Moment hierarchy for the spin-1/2 anisotropic XY model in a field on the square-kagome lattice with centred squares, J = (1, 1, 1), η = −0.5, h = 2.5

Spins 1/2 with Pauli matrices X, Y, Z sit on the infinite square-kagome lattice with centred squares. Its 2D cell has seven sites (A1 to A4, B1, B2, C), and B1(0,−1) is B1 shifted by (0,−1) cells. Each cell's 16 bonds form three symmetry classes:
class 1, J₁ = 1: A1–B1, A1–B2, A2–B1(0,−1), A2–B2(1,0), A3–B1(0,−1), A3–B2, A4–B1, A4–B2(1,0) (making a connected net)
class 2, J₂ = 1: A1–A3, A1–A4, A2–A3, A2–A4 (making squares)
class 3, J₃ = 1: A1–C, A2–C, A3–C, A4–C (spokes, making four-arm stars)
H = Σ J (XᵢXⱼ + η YᵢYⱼ) − h Σ Zᵢ counts each bond once, with η = −0.5 and h = 2.5. Bound the ground-state energy per site, e.

Bounds and proved ranges are rounded outwards (lower ends down, upper ends up). Gaps and percentages come from the printed numbers.

Let x₁, x₂, x₃ be the means of ⟨XX⟩ over each class, y₁, y₂, y₃ those of ⟨YY⟩ over each class and m(A), m(B), m(C) those of ⟨Z⟩ over each letter's sites. Then e = (8/7)x₁ + (4/7)x₂ + (4/7)x₃ − (4/7)y₁ − (2/7)y₂ − (2/7)y₃ − (10/7)m(A) − (5/7)m(B) − (5/14)m(C). Squares give a first bound. Products are symmetrized, so that anticommuting strings cancel, and a string outside H is bounded by ±1.
Call A1 site 0 and B1, B2, A3, A4, C sites 1 to 5, with T₁ = X₀X₁+X₀X₂, T₂ = X₀X₃+X₀X₄, T₃ = X₀X₅, T₄ = Y₀Y₁+Y₀Y₂, T₅ = Y₀Y₃+Y₀Y₄, T₆ = Y₀Y₅ and T₇ = Z₀. For V = −1.32 − 0.18 T₁ − 0.17 T₂ − 0.16 T₃ + 0.1 T₄ + 0.11 T₅ + 0.19 T₆ + T₇,
  0 ≤ V² = 1.7424 + 0.4752 T₁ + 0.4488 T₂ + 0.4224 T₃ − 0.264 T₄ − 0.2904 T₅ − 0.5016 T₆ − 2.64 T₇ + 0.0324 T₁² + 0.0612 T₁T₂ + 0.0576 T₁T₃ − 0.036 T₁T₄ − 0.0396 T₁T₅ − 0.0684 T₁T₆ − 0.36 T₁T₇ + 0.0289 T₂² + 0.0544 T₂T₃ − 0.034 T₂T₄ − 0.0374 T₂T₅ − 0.0646 T₂T₆ − 0.34 T₂T₇ + 0.0256 T₃² − 0.032 T₃T₄ − 0.0352 T₃T₅ − 0.0608 T₃T₆ − 0.32 T₃T₇ + 0.01 T₄² + 0.022 T₄T₅ + 0.038 T₄T₆ + 0.2 T₄T₇ + 0.0121 T₅² + 0.0418 T₅T₆ + 0.22 T₅T₇ + 0.0361 T₆² + 0.38 T₆T₇ + T₇².
On average T₁ = 2x₁, T₂ = 2x₂, T₃ = x₃, T₄ = 2y₁, T₅ = 2y₂, T₆ = y₃, T₇ = m(A), T₁² ≤ 4, T₁T₂ ≤ 2 + 2x₁, T₁T₃ ≤ 2, T₁T₄ ≥ −2, T₁T₅ = 0, T₁T₆ = 0, T₁T₇ = 0, T₂² ≤ 4, T₂T₃ = 2x₃, T₂T₄ = 0, T₂T₅ ≥ −2, T₂T₆ = 0, T₂T₇ = 0, T₃² = 1, T₃T₄ = 0, T₃T₅ = 0, T₃T₆ ≥ −1, T₃T₇ = 0, T₄² ≤ 4, T₄T₅ ≤ 2 + 2y₁, T₄T₆ ≤ 2, T₄T₇ = 0, T₅² ≤ 4, T₅T₆ = 2y₃, T₅T₇ = 0, T₆² = 1, T₆T₇ = 0 and T₇² = 1, so 1.0728 x₁ + 0.8976 x₂ + 0.5312 x₃ − 0.484 y₁ − 0.5808 y₂ − 0.418 y₃ − 2.64 m(A) ≥ −3.7029.
Call B1 site 0 and A1, A4, A2(0,1), A3(0,1) sites 1 to 4, with T₁ = X₀X₁+X₀X₂+X₀X₃+X₀X₄, T₂ = Y₀Y₁+Y₀Y₂+Y₀Y₃+Y₀Y₄ and T₃ = Z₀. For V = −1.31 − 0.2 T₁ + 0.1 T₂ + T₃,
  0 ≤ V² = 1.7161 + 0.524 T₁ − 0.262 T₂ − 2.62 T₃ + 0.04 T₁² − 0.04 T₁T₂ − 0.4 T₁T₃ + 0.01 T₂² + 0.2 T₂T₃ + T₃².
On average T₁ = 4x₁, T₂ = 4y₁, T₃ = m(B), T₁² ≤ 12 + 4x₂, T₁T₂ ≥ −4, T₁T₃ = 0, T₂² ≤ 12 + 4y₂, T₂T₃ = 0 and T₃² = 1, so 2.096 x₁ + 0.16 x₂ − 1.048 y₁ + 0.04 y₂ − 2.62 m(B) ≥ −3.4761.
Call C site 0 and A1, A2, A3, A4 sites 1 to 4, with T₁ = X₀X₁+X₀X₂+X₀X₃+X₀X₄, T₂ = Y₀Y₁+Y₀Y₂+Y₀Y₃+Y₀Y₄ and T₃ = Z₀. For V = −1.12 − 0.16 T₁ + 0.06 T₂ + T₃,
  0 ≤ V² = 1.2544 + 0.3584 T₁ − 0.1344 T₂ − 2.24 T₃ + 0.0256 T₁² − 0.0192 T₁T₂ − 0.32 T₁T₃ + 0.0036 T₂² + 0.12 T₂T₃ + T₃².
On average T₁ = 4x₃, T₂ = 4y₃, T₃ = m(C), T₁² ≤ 8 + 8x₂, T₁T₂ ≥ −4, T₁T₃ = 0, T₂² ≤ 8 + 8y₂, T₂T₃ = 0 and T₃² = 1, so 0.2048 x₂ + 1.4336 x₃ + 0.0288 y₂ − 0.5376 y₃ − 2.24 m(C) ≥ −2.5648.
Multiplying by 0.5327, 0.2726 and 0.1594 and adding gives e ≥ −3.32895 + R, with the remainder R = 0.000007 x₁ + 0.01702 x₂ + 0.05995 x₃ − 0.02792 y₁ + 0.00819 y₂ + 0.02265 y₃ − 0.02225 m(A) − 0.00008 m(B) − 0.00009 m(C) (rounded away from zero). Since x₁ ≥ −1, x₂ ≥ −1, x₃ ≥ −1, y₁ ≤ 1, y₂ ≥ −1, y₃ ≥ −1, m(A) ≤ 1, m(B) ≤ 1 and m(C) ≤ 1, R ≥ −0.15816. So e ≥ −3.4872.

Any state bounds e from above. These repeat a unit along the given cell vectors, perhaps with commuting or disjoint gates on top, so that interval arithmetic can evaluate them on the infinite lattice.
optimized unit | repeated by | e ≤
seven unentangled spins | (1,0) (0,1) | −2.5018
seven spins with 16 commuting gates exp(−iθSᶻSᶻ), one a bond, in local axes | (1,0) (0,1) | −2.8955
one 14-site cluster | (1,0) (0,2) | −2.8417
one 14-site cluster joined by three 4-site gates | (1,0) (0,2) | −2.9052

The matrix ⟨P†Q⟩ over any list of operators is positive semidefinite in every state. A ground state averaged over symmetries keeps its energy, so entries can be equated under translations and 8 point operations, and many vanish or coincide by spin symmetries and time reversal. Optimizing over the remaining entries, or moments, is a semidefinite program, whose dual certificate is verified in interval arithmetic. Lists are centred on A1, B1 and C, with 1 included, and reach is the sum of an operator's sites' distances from the centre, in bonds. For example, with A1, B1, A3, C as sites 0 to 3, the matrix's real part includes
P \ Q | X₀ | X₁ | X₂ | iZ₀Y₂ | iZ₀Y₃
X₀ | 1 | x₁ | x₂ | y₂ | y₃
X₁ | x₁ | 1 | ⟨X₁X₂⟩ | 0 | 0
X₂ | x₂ | ⟨X₁X₂⟩ | 1 | −⟨Z₀Z₂⟩ | 0
iZ₀Y₂ | y₂ | 0 | −⟨Z₀Z₂⟩ | 1 | y₃
iZ₀Y₃ | y₃ | 0 | 0 | y₃ | 1

rung | operators added (how many at each centre) | moments | e ≥ | relative gap to −2.9052 | seconds
1 | X, Y, Z to reach 1 (18+15+15); H's own bond strings to reach 1 (10+8+8) | 56 | −2.9547 | 1.7% | <0.1
2 | X, Y, Z to reach 2 (39+45+27); H's own bond strings to reach 2 (18+12+16) | 198 | −2.9440 | 1.3% | 0.1
3 | other Pauli strings on bonds to reach 2 (63+42+56) | 471 | −2.9183 | 0.45% | 0.3
4 | products of spins two steps apart to reach 2 (117+126+54) | 1295 | −2.9161 | 0.38% | 2
5 | X, Y, Z to reach 3 (81+75+51); H's own bond strings to reach 3 (36+36+32); three-spin products to reach 2 (270+162+162) | 4277 | −2.9145 | 0.32% | 24
Three-spin products live on connected triples.

Starting from rung 4's −2.9161, each group of operators is either dropped or extended by one shell, and the extensions' gains were used to choose rung 5:
operators | e ≥ if dropped | next reach (how many) | moments | e ≥ if extended
X, Y, Z | −2.9232 | 3 (81+75+51) | 2017 | −2.9152
H's own bond strings | −2.9166 | 3 (36+36+32) | 1632 | −2.9159
other Pauli strings on bonds | −2.9196 | 3 (126+126+112) | 2181 | −2.9152
products of spins two steps apart | −2.9183 | 3 (225+198+126) | 2349 | −2.9157
three-spin products | absent | 2 (270+162+162) | 1491 | −2.9154
Dropping X, Y, Z costs most, 0.0071 or 65% of that rung's gap.

Rung 5 raises the −3.4872 worked out above to −2.9145, with a separate certificate that isn't printed. So −2.9145 ≤ e ≤ −2.9052, which is 0.4034 to 0.4127 below the unentangled state's −2.5018. Diagonalizing 14 sites with periods (1,1) (1,−1) gives an uncertified −2.9171, which the lower bound rules out for the infinite lattice. Minimizing and maximizing a mean under rung 4 and e ≤ −2.9052 bounds it too.
symmetry-averaged mean | rung 5, uncertified | best trial state | proved range
x₁ | −0.209 | −0.196 | −0.270 to −0.160
x₂ | −0.159 | −0.170 | −0.248 to −0.063
x₃ | −0.188 | −0.181 | not run
y₁ | 0.244 | 0.232 | not run
y₂ | 0.256 | 0.259 | not run
y₃ | 0.267 | 0.266 | not run
m(A) | 0.867 | 0.868 | not run
m(B) | 0.885 | 0.895 | not run
m(C) | 0.888 | 0.891 | 0.797 to 0.949
XX on A1–A2 (2 steps) | 0.075 | not run | −0.045 to 0.200
XX on A1–B1(0,−1) (2 steps) | 0.007 | not run | −0.085 to 0.087
XX on A1–C(−1,0) (3 steps) | −0.020 | not run | −0.144 to 0.069
XX on A1–B1(−1,0) (3 steps) | −0.015 | not run | not run
XX on A1–A2(−1,1) (4 steps) | 0.018 | not run | not run

At other values of h, rung 4 and a state with commuting gates, its repeating unit and angles chosen afresh for each row, give these bounds, beside some of the rung's uncertified means:
h | e ≥ | e ≤ | relative gap | m(A) | m(B) | m(C) | XX on A1–A2
1 | −1.7643 | −1.6496 | 7.0% | 0.58 | 0.58 | 0.57 | 0.15
1.5 | −2.0975 | −2.0394 | 2.8% | 0.73 | 0.75 | 0.75 | 0.13
2 | −2.4907 | −2.4578 | 1.3% | 0.82 | 0.84 | 0.84 | 0.10
3 | −3.3608 | −3.3469 | 0.42% | 0.90 | 0.91 | 0.91 | 0.06
3.5 | −3.8181 | −3.8083 | 0.26% | 0.92 | 0.93 | 0.93 | 0.05
4.5 | −4.7567 | −4.7512 | 0.12% | 0.95 | 0.95 | 0.96 | 0.04